Rydberg blockade on a snub cube, at detuning Δ = 0

Among 24 atoms, the blockaded pairs are the path 1–2–…–24, 1–3, 1–4, 1–5, 1–9, 2–9, 2–10, 2–15, 3–16, 3–17, 4–6, 4–17, 5–7, 5–8, 6–23, 6–24, 7–12, 7–24, 8–11, 8–12, 9–11, 10–14, 10–15, 11–13, 12–21, 13–20, 13–21, 14–19, 14–20, 15–19, 16–18, 16–19, 17–23, 18–22, 18–23, 20–22, 21–24, 22–24. No such pair may be doubly excited. In units of half the Rabi frequency, H = −Σ σˣᵢ − Δk on the allowed configurations, where k counts excited atoms and Δ = 0. Bound the lowest energy E₀.

Bounds, including those on Hψ/ψ, ⟨k⟩ and the cliques' levels, are rounded outwards (lower ones down, upper ones up). Widths come from the printed bounds.

Keeping the blockade only inside the cliques {1,4,5}, {2,10,15}, {3,16,17}, {6,7,24}, {8,9,11}, {12,13,21}, {14,19,20}, {18,22,23} enlarges the space, which can only lower the energy. Each clique is then a superatom whose drive grows as √size, with lowest level −√3 > −1.733, so E₀ ≥ −8×1.733 = −13.864.

Off-diagonal elements are ≤ 0, so E₀ ≥ min Hψ/ψ for any ψ > 0 (Barta). The N(k) configurations with k excitations leave at most F(k) atoms free to be excited. Take ψ = 0.58ᵏ. Then Hψ/ψ (last column) is lowest for an excited set that leaves the most free:
k | N | such a set | its free atoms | F | −k/0.58 − 0.58F ≥
0 | 1 | {} | {1…24} | 24 | −13.92
1 | 24 | {1} | {6,7,8,10…24} | 18 | −12.17
2 | 216 | {1,6} | {8,10…22} | 14 | −11.57
3 | 912 | {1,6,8} | {10,13…22} | 11 | −11.56
4 | 1854 | {1,6,8,10} | {13,16…22} | 8 | −11.54
5 | 1680 | {1,6,8,10,13} | {16,17,18,19,22} | 5 | −11.53
6 | 564 | {1,6,8,10,13,22} | {16,17,19} | 3 | −12.09
7 | 48 | {1,6,8,10,13,17,19} | {22} | 1 | −12.65
8 | 3 | {1,6,8,10,13,17,19,22} | {} | 0 | −13.8
So this ψ gives E₀ ≥ −13.92. From above, ψ = 0.5ᵏ weights the rows by N×0.25ᵏ, mostly k = 0 (2.3%), k = 1 (13.7%), k = 2 (30.8%), k = 3 (32.6%), k = 4 (16.5%) and k = 5 (3.7%). The unrounded weights give ⟨k⟩ ≥ 2.599, so E₀ ≤ −(2/0.5)⟨k⟩ ≤ −10.39.

Now let ψ be any function of k. Barta gives E₀ ≥ −11.65 if every ratio r(k) = ψ(k+1)/ψ(k) has F(k)r(k) ≤ 11.65 − k/r(k−1). Rounding each down:
  r(0) = 11.65/24 → 0.485
  r(1) = (11.65 − 1/0.485)/18 → 0.532
  r(2) = (11.65 − 2/0.532)/14 → 0.563
  r(3) = (11.65 − 3/0.563)/11 → 0.574
  r(4) = (11.65 − 4/0.574)/8 → 0.585
  r(5) = (11.65 − 5/0.585)/5 → 0.62
  r(6) = (11.65 − 6/0.62)/3 → 0.657
  r(7) = (11.65 − 7/0.657)/1 → 0.995
and finally 11.65 − 8/0.995 ≈ 3.6 ≥ 0. This is a tridiagonal eigenproblem with squared off-diagonals (k+1)F(k) = 24, 36, 42, 44, 40, 30, 21, 8. Rayleigh's upper bound replaces F(k) by its mean (k+1)N(k+1)/N(k), giving 24, 2²×216/24 ≈ 36.0, 3²×912/216 ≈ 38.0, 4²×1854/912 ≈ 32.5, 5²×1680/1854 ≈ 22.7, 6²×564/1680 ≈ 12.1, 7²×48/564 ≈ 4.17, 8²×3/48 ≈ 4.00.

Barta's and Rayleigh's bounds, each optimized separately, with parameters counted after symmetry and widths relative to the 10.4778 that driving provably gains:
  ψ(k), from the two tridiagonal eigenvalues (8 parameters): [−11.6420, −10.4244], 12%
  × a factor per free atom (9 parameters): [−10.8306, −10.4721], 3.4%
  × second-neighbour pair factors (14 parameters): [−10.6387, −10.4748], 1.6%
  eigenvector (all 5302 configurations): [−10.4779, −10.4778]

Eigenvectors also give E₀ ≥ −9.864 at Δ = −0.25 and −11.1472 at 0.25. By concavity in Δ, the ground state's ⟨k⟩ lies between 4(10.4778 − 9.864) = 2.4552 and 4(11.1472 − 10.4778) = 2.6776.